Building a superpotential for a spiked oscillator, one function at a time

In the continuum in three dimensions, H = −∇² + V(r) (ħ = 1, mass ½), with V(r) = r² + 0.1/r³. Bound the lowest level E with ℓ = 0 and with ℓ = 1 by factorizing H. Errors are relative to the kinetic energy.

Bounds are rounded outwards (lower ones down, upper ones up). Errors come from the printed numbers, unless stated otherwise.

For ℓ = 0 and any φ(r), let A = d/dr − 1/r + φ. On reduced radial functions H = A†A + L, where L = V + φ′ + 2φ/r − φ², so E ≥ inf L (Barta), as A†A ≥ 0. If the solution of Au = 0 has a finite norm and energy, it gives the upper bound ⟨L⟩. Maximizing inf L is a convex problem. Of 34 candidate terms, each step adds the one that does best and can be rounded and proved in interval arithmetic, with near ties going to the shorter formula. A few of the others, picked by rank, are compared with it, using unrounded and uncertified optima. The tables give each step's bounds, L at a few radii, and the time to round and prove the lower bound. Errors are measured from the middle of the node count's interval.

1. Alone, r leaves an error of 23%. Using r/√(25 + r²) instead would make it 1.2 times as large, and using r/(25 + r²) instead would make it 1.4 times as large. With φ = 0.97r, L = 0.1/r³ + 2.91 + 0.0591r² ≥ 3.05, tightest at r ≈ 1.2.
2. Adding 1/r^(3/2) removes 95% of the error. That gain would be 57% as large with 1/r, 29% with 1/√r and 5.4% with √r. With φ = 0.985r − 0.221/r^(3/2), L = 0.051159/r³ − 0.1105/r^(5/2) + 0.43537/√r + 2.955 + 0.029775r² ≥ 3.352, tightest at r ≈ 1.4. Here u = r exp(−0.442/√r − 0.4925r²).
3. Adding r e^(−5r) removes 47% of the error. That gain would be 68% as large with r e^(−0.25r²), 14% with a constant and under 1% with 1/r. With φ = 0.99r − 0.2346/r^(3/2) + 0.6r e^(−5r), L = 0.04496284/r³ − 0.1173/r^(5/2) + 0.464508/√r + 2.97 + 0.0199r² + 0.28152e^(−5r)/√r + 1.8e^(−5r) − 3r e^(−5r) − 1.188r²e^(−5r) − 0.36r²e^(−10r) ≥ 3.3601, tightest at r ≈ 0.53 and 1.7.
4. Adding r e^(−r²) removes 49% of the error. That gain would be 89% as large with r/(0.04 + r²). With φ = 0.991r − 0.245/r^(3/2) + 1.01r e^(−5r) + 0.0126r e^(−r²), φ′ = 0.991 + 0.3675/r^(5/2) + 1.01(1 − 5r)e^(−5r) + 0.0126(1 − 2r²)e^(−r²) and L ≥ 3.3647, tightest at r ≈ 0.22, 0.69 and 1.6.
5. Adding r e^(−25r²) removes 38% of the error. That gain would be 81% as large with r e^(−r). With φ = 0.993r − 0.255/r^(3/2) + 1.45r e^(−5r) + 0.0245r e^(−r²) + 0.48r e^(−25r²), φ′ = 0.993 + 0.3825/r^(5/2) + 1.45(1 − 5r)e^(−5r) + 0.0245(1 − 2r²)e^(−r²) + (0.48 − 24r²)e^(−25r²) and L ≥ 3.3665, tightest at r ≈ 0.14, 0.77 and 1.6.

A validated node count gives 3.3694075 < E < 3.3694076, with a kinetic energy near 1.39.
step | lower | error | upper | error | L(0.3) | L(0.74) | L(1.2) | L(1.7) | L(3) | time
1 | 3.05 | 23% | ∞ | – | 6.62 | 3.19 | 3.05 | 3.10 | 3.45 | 4 ms
2 | 3.352 | 1.3% | 3.37039 | 0.071% | 3.406 | 3.369 | 3.355 | 3.356 | 3.469 | 20 ms
3 | 3.3601 | 0.67% | 3.36979 | 0.028% | 3.3956 | 3.3643 | 3.3663 | 3.3605 | 3.4114 | 50 ms
4 | 3.3647 | 0.34% | 3.36954 | 0.0095% | 3.3918 | 3.3651 | 3.3672 | 3.3649 | 3.4082 | 80 ms
5 | 3.3665 | 0.21% | 3.369447 | 0.0028% | 3.3705 | 3.3668 | 3.3681 | 3.3667 | 3.3900 | 0.1 s

Refitting without one term multiplies the final unrounded error by 650 (r), 35 (1/r^(3/2)), 4.3 (r e^(−5r)), 3.0 (r e^(−r²)) and 1.7 (r e^(−25r²)). At step 4 the dual optimum (uncertified), the lowest-energy distribution that these terms can't rule out, puts probabilities 0.0119, 0.3254 and 0.6627 at r ≈ 0.2165, 0.6933 and 1.545. Its ⟨r⟩ ≈ 1.25 and ⟨V⟩ ≈ 1.97 compare with the true 1.23 and 1.98.

For ℓ = 1, L = V + φ′ + 4φ/r − φ².

1. Alone, r leaves an error of 1.9%. Using r/√(25 + r²) instead would make it 2.9 times as large, and using r/(25 + r²) instead would make it 4.8 times as large. With φ = 0.99r, L = 0.1/r³ + 4.95 + 0.0199r² ≥ 5.024, tightest at r ≈ 1.5. Here u = r² exp(−0.495r²).
2. Adding 1/r^(3/2) removes 91% of the error. That gain would be 83% as large with e^(−2r). With φ = 0.9992r − 0.0545/r^(3/2), L = 0.09702975/r³ − 0.13625/r^(5/2) + 0.1089128/√r + 4.996 + 0.00159936r² ≥ 5.0672, tightest at r ≈ 1.0 and 2.4. Here u = r² exp(−0.109/√r − 0.4996r²).
3. Adding r e^(−2r) removes 53% of the error. That gain would be 91% as large with e^(−r). With φ = 0.99974r − 0.068/r^(3/2) + 0.066r e^(−2r), L = 0.095376/r³ − 0.17/r^(5/2) + 0.13596464/√r + 4.9987 + 0.0005199324r² + 0.008976e^(−2r)/√r + 0.33e^(−2r) − 0.132r e^(−2r) − 0.13196568r²e^(−2r) − 0.004356r²e^(−4r) ≥ 5.0695, tightest at r ≈ 1.5.

A validated node count gives 5.0715646 < E < 5.0715647, with a kinetic energy near 2.45.
step | lower | error | upper | error | L(0.5) | L(1) | L(1.5) | L(2) | L(3) | time
1 | 5.024 | 1.9% | 5.0744 | 0.12% | 5.755 | 5.070 | 5.024 | 5.042 | 5.133 | 5 ms
2 | 5.0672 | 0.18% | 5.07176 | 0.0080% | 5.1559 | 5.0673 | 5.0678 | 5.0675 | 5.0681 | 20 ms
3 | 5.0695 | 0.084% | 5.071638 | 0.0030% | 5.0820 | 5.0706 | 5.0696 | 5.0704 | 5.0714 | 50 ms

At step 3 the dual optimum (uncertified), the lowest-energy distribution that these terms can't rule out, puts probabilities 0.1346, 0.8334 and 0.0320 at r ≈ 0.6919, 1.465 and 4.665. Its ⟨r⟩ ≈ 1.46 and ⟨V⟩ ≈ 2.62 compare with the true 1.52 and 2.62.

These factorizations alone put the excitation energy between 1.7000 and 1.7052.